Ground-state energy of soft matter in the plane with the soft-core repulsion 1/(1 + (r/2.05)¹²)

Identical classical particles lie in the plane at mean density 1, with the pair energy v(r) = 1/(1 + (r/2.05)¹²). They may coincide. Bound e₀, the infimum of the energy per particle e over all periodic configurations, with any cell and any number of particles in it.

Bounds are rounded outwards (lower ones down, upper ones up). Unless stated otherwise, gaps come from the printed bounds, and shares of the gap are rounded so that they add up.

Poisson summation gives, for any smooth and rapidly falling radial h,
e = [ĥ(0) − h(0)]/2 + ½ Σ n (v − h)(r) + ½ Σ m ĥ(k),
where n is the mean number of partners at distance r, m ≥ 0 is the Bragg intensity at |k| > 0 (1 for each reciprocal vector of a lattice), and transforms use exp(−2πik·x). The first term is Cohn and Kumar's bound if h ≤ v and ĥ ≥ 0. Numerically v̂(0) = 13.83, and v̂ dips to −1.4 at k = 0.39, so h = v isn't allowed. The triangular crystal has its first Bragg shell at 1.075, and putting that at the dip would take (1.075/0.39)² = 7.6 particles per site.

The best trial crystal from a wider scan, and four of its rivals, with each pair on a site costing v(0) = 1. Both v and e use the unrounded r, and e covers all shells, with the tail bounded.
crystal | per site | first three r (n) on other sites | v(r) | e, at most
triangular | 6 | 2.632 (36), 4.559 (36), 5.264 (36) | 0.0474, 6.83×10⁻⁵, 1.22×10⁻⁵ | 3.3556
triangular | 7 | 2.843 (42), 4.924 (42), 5.686 (42) | 0.0194, 2.71×10⁻⁵, 4.82×10⁻⁶ | 3.4075
square | 7 | 2.646 (28), 3.742 (28), 5.292 (28) | 0.0447, 0.000731, 1.14×10⁻⁵ | 3.637
triangular | 8 | 3.039 (48), 5.264 (48), 6.079 (48) | 0.00879, 1.22×10⁻⁵, 2.16×10⁻⁶ | 3.712
square | 6 | 2.449 (24), 3.464 (24), 4.899 (24) | 0.106, 0.00184, 2.88×10⁻⁵ | 3.790
Thick alternating slabs of two crystals do better: triangular with 7 per site (volume 0.93 per particle, e ≤ 3.62321) and triangular with 6 per site (volume 1.03 per particle, e ≤ 3.22205). The lever rule gives them 3/10 and 7/10 of the particles, so e₀ ≤ 3.3424.

A certificate of degree 3. With x = 0.15πr² and y = πk²/0.15, the transform takes x, x², x³ times e⁻ˣ to 1 − y, 2 − 4y + y², 6 − 18y + 9y² − y³ times 0.15^(−1) e⁻ʸ. So
h = (0.9998 + 0.1812x + 0.1311x² − 0.05112x³) e⁻ˣ has
ĥ = 0.15^(−1) (1.13648 + 0.21456y − 0.32898y² + 0.05112y³) e⁻ʸ.
Interval arithmetic proves h ≤ v and ĥ ≥ 0. It's nearly tight at r = 0 (v = 1.000, h = 0.9998), r = 2.71 (v = 0.03392, h = 0.03386) and k = 0.43 (ĥ = 0.00036). With ĥ(0) = 7.5765 it gives e₀ ≥ 3.288.

Higher degrees, verified in the same way, with the best of five widths. Gaps are relative to the upper bound. The shells (uncertified) are the first with a weight over 0.001 in the relaxed optimum, the cheapest n, m ≥ 0 that obey Poisson's formula to that degree. No configuration need have them.
degree | x/πr² | r (n) | k (m) | lower bound | gap | seconds (for that width)
3 | 0.15 | 0 (5.24), 2.707 (39.2) | 0.434 (6.29) | 3.2905 | 1.6% | 0.04
7 | 0.15 | 0 (5.33), 2.705 (38.1), 4.833 (59.4) | 0.428 (6.03), 0.765 (9.46) | 3.3245 | 0.54% | 0.07
15 | 0.15 | 0 (5.33), 2.704 (38), 4.689 (38.6) | 0.427 (6), 0.74 (6.09) | 3.3281 | 0.43% | 0.06
27 | 0.15 | 0 (5.33), 2.705 (38), 4.685 (38) | 0.427 (6), 0.74 (6) | 3.3282 | 0.42% | 0.1
Degree 41 gave no better verified bound. So 3.3282 ≤ e₀ ≤ 3.3424.

The gap, from unrounded values, shell by shell in the best trial state (within a slab, m is multiplied by its density):
crystal, per site | shell | n or m | share of gap
triangular, 7 | r = 0 | 6 | under 0.1%
triangular, 7 | r = 2.742 | 42 | 9.7%
triangular, 7 | k = 0.421 | 6.45 | 4.2%
triangular, 7 | k = 0.729 | 6.45 | 0.2%
triangular, 6 | r = 0 | 5 | under 0.1%
triangular, 6 | r = 2.671 | 36 | 18.8%
triangular, 6 | k = 0.432 | 5.83 | 6.5%
triangular, 6 | k = 0.749 | 5.83 | 0.3%
The density difference between the slabs, which is intensity near k = 0, supplies 59.2%. Farther shells supply 1.1%.

The last h also proves e₀ ≥ 3.8282ρ − 0.5 at every density ρ. If no two particles are closer than r₀, h ≤ v is only needed beyond it, and degree 41 gives e ≥ 3.3308 for r₀ = 0.05, e ≥ 3.3387 for r₀ = 0.1 and e ≥ 3.3834 for r₀ = 0.2. So no configuration that keeps all particles 0.2 apart can reach e₀.